Bounds on the charge dispersion of a superconducting island with Josephson energy −20 cos φ − 5 cos 2φ + 0.4 cos 3φ + 0.8 cos 6φ

A superconducting island has H = 4(n − g)² + V in units of its charging energy e²/2C, with V = −20 cos φ − 5 cos 2φ + 0.4 cos 3φ + 0.8 cos 6φ. The phase φ has period 2π, and n = −i d/dφ counts Cooper pairs, with no cut-off. The offset charge is g. V has a local minimum of −23.8 at φ = 0; local minima of 14.0 at φ ≈ ±2.61; local maxima of 14.5 at φ ≈ ±2.29; a local maximum of 15.4 at φ = π. Bound the charge dispersion, Δ, which is the ground energy at g = ½ minus that at g = 0.

Bounds, including derived ones, are rounded outwards (lower ones down, upper ones up). The relative width of Δ's interval comes from the printed numbers.

Gauging g away makes ψ periodic at g = 0 and antiperiodic at g = ½. Let E₀ be the lowest periodic level, and E₊ and E₋ the lowest even and odd antiperiodic ones, so that Δ = min(E₊, E₋) − E₀. In z = cos φ, V = 25.6z⁶ − 38.4z⁴ + 1.6z³ + 4.4z² − 21.2z + 4.2. Each of these states has the sign of a known function G, so μₜ = ∫zᵗ Gψ dφ are moments of a positive measure (Handy and Bessis). Write (H − E)Gh = GR, with primes for d/dz. Then ∫GRψ = 0 for h = zᵗ is their recursion, and their Hankel minors are nonnegative.
For E₀, with G = 1 and μ₀ = 1:
  R = (4z² − 4)h″ + 4zh′ + (25.6z⁶ − 38.4z⁴ + 1.6z³ + 4.4z² − 21.2z + 4.2 − E)h
  25.6μₜ₊₆ − 38.4μₜ₊₄ + 1.6μₜ₊₃ + 4.4μₜ₊₂ − 21.2μₜ₊₁ + [0.2(20t² + 21) − E]μₜ − 4t(t − 1)μₜ₋₂ = 0
  μ₆ = (−21 + 5E + 106μ₁ − 22μ₂ − 8μ₃ + 192μ₄)/128
  μ₇ = (−41μ₁ + 5Eμ₁ + 106μ₂ − 22μ₃ − 8μ₄ + 192μ₅)/128
  μ₈ = (17 + 15E + 318μ₁ − 268μ₂ + 10Eμ₂ + 188μ₃ + 532μ₄ − 16μ₅)/256
  μ₄μ₆ − μ₅² = (−21μ₄ + 5Eμ₄ + 106μ₁μ₄ − 22μ₂μ₄ − 8μ₃μ₄ + 192μ₄² − 128μ₅²)/128 ≥ 0
For E₊, with G = cos(φ/2) and μ₀ = 1:
  R = (4z² − 4)h″ + (8z − 4)h′ + (25.6z⁶ − 38.4z⁴ + 1.6z³ + 4.4z² − 21.2z + 5.2 − E)h
  25.6μₜ₊₆ − 38.4μₜ₊₄ + 1.6μₜ₊₃ + 4.4μₜ₊₂ − 21.2μₜ₊₁ + [0.4(10t² + 10t + 13) − E]μₜ − 4tμₜ₋₁ − 4t(t − 1)μₜ₋₂ = 0
  μ₆ = (−26 + 5E + 106μ₁ − 22μ₂ − 8μ₃ + 192μ₄)/128
  μ₇ = (20 − 66μ₁ + 5Eμ₁ + 106μ₂ − 22μ₃ − 8μ₄ + 192μ₅)/128
  μ₈ = (2 + 15E + 398μ₁ − 358μ₂ + 10Eμ₂ + 188μ₃ + 532μ₄ − 16μ₅)/256
  μ₄μ₆ − μ₅² = (−26μ₄ + 5Eμ₄ + 106μ₁μ₄ − 22μ₂μ₄ − 8μ₃μ₄ + 192μ₄² − 128μ₅²)/128 ≥ 0
For E₋, with G = sin(φ/2) and μ₀ = 1:
  R = (4z² − 4)h″ + (8z + 4)h′ + (25.6z⁶ − 38.4z⁴ + 1.6z³ + 4.4z² − 21.2z + 5.2 − E)h
  25.6μₜ₊₆ − 38.4μₜ₊₄ + 1.6μₜ₊₃ + 4.4μₜ₊₂ − 21.2μₜ₊₁ + [0.4(10t² + 10t + 13) − E]μₜ + 4tμₜ₋₁ − 4t(t − 1)μₜ₋₂ = 0
  μ₆ = (−26 + 5E + 106μ₁ − 22μ₂ − 8μ₃ + 192μ₄)/128
  μ₇ = (−20 − 66μ₁ + 5Eμ₁ + 106μ₂ − 22μ₃ − 8μ₄ + 192μ₅)/128
  μ₈ = (2 + 15E + 238μ₁ − 358μ₂ + 10Eμ₂ + 188μ₃ + 532μ₄ − 16μ₅)/256
  μ₄μ₆ − μ₅² = (−26μ₄ + 5Eμ₄ + 106μ₁μ₄ − 22μ₂μ₄ − 8μ₃μ₄ + 192μ₄² − 128μ₅²)/128 ≥ 0

An h with R > 0 contradicts this, and so excludes E. For G = 1 and E = −15.7,
  h = −z⁴ − 30z³ − 20z² − 25z − 4
  h′ = −4z³ − 90z² − 40z − 25
  h″ = −12z² − 180z − 40
  R = −25.6z¹⁰ − 768z⁹ − 473.6z⁸ + 510.4z⁷ + 613.2z⁶ + 817.2z⁵ + 577.7z⁴ − 1369.4z³ − 157.6z² + 207.3z + 80.4
R is positive for −1 < z < 1, with minimum 9.1 at z ≈ 0.679. Here h changes sign at z ≈ −0.179. Kept only where h < 0, so that hR < 0, the test function is a trial state of energy below E, so E₀ < −15.7.
For G = cos(φ/2) and E = −18,
  h = z² + 0.5
  h′ = 2z
  h″ = 2
  R = 25.6z⁸ − 25.6z⁶ + 1.6z⁵ − 14.8z⁴ − 20.4z³ + 49.4z² − 18.6z + 3.6
R is positive for −1 < z < 1, with minimum 0.37 at z ≈ 0.950. As h > 0 too, the local energy E + R/h exceeds E, and E₊ > −18 (Barta).
The table has the best bounds found as more moments are used, each with an exactly checked h. Diagonalization guides the search for E.

moments up to | E₀ | E₊ | E₋ | Δ | seconds
z⁶ | [−23.9, 15.5] | [−22.9, 16.7] | [−22.9, 16.5] | ≤ 40.4 | 0.1
z⁸ | [−18.1, −10.6] | [−17.5, −13.4] | [−7.8, 5.2] | ≤ 4.7 | 0.1
z¹⁰ | [−17.2, −15.9] | [−17.2, −16.0] | [−2.5, −0.9] | ≤ 1.2 | 0.1
z¹² | [−16.80, −16.34] | [−16.73, −16.44] | [−2.17, −1.2] | ≤ 0.36 | 0.1
z¹⁶ | [−16.5729, −16.5705] | [−16.5726, −16.5703] | [−1.8367, −1.8326] | ≤ 0.0026 | 0.3
z²⁰ | [−16.571680, −16.571635] | [−16.571513, −16.571496] | [−1.83470, −1.83456] | [0.000122, 0.000184] | 0.4
z²⁴ | [−16.57165773, −16.57165732] | [−16.57150522, −16.57150501] | [−1.83462487, −1.83462420] | [0.00015210, 0.00015272] | 0.6
z²⁸ | [−16.571657526, −16.571657524] | [−16.571505115, −16.571505114] | [−1.834624562, −1.834624560] | [0.000152409, 0.000152412] | 0.8

The last interval for Δ has a width of 2.0×10⁻⁵ times its midpoint. At g = ½ the ground state is even about φ = 0 in this gauge, and the first excitation energy lies in [14.736880552, 14.736880555].

The same method gives Δ as the capacitance is scaled, with V and the unit of energy kept. The factors 2 and 3 were not tried, as diagonalization gives too small a Δ there.

factor | Δ
0.5 | [0.0113716, 0.0113762]
1 | [0.000152409, 0.000152412]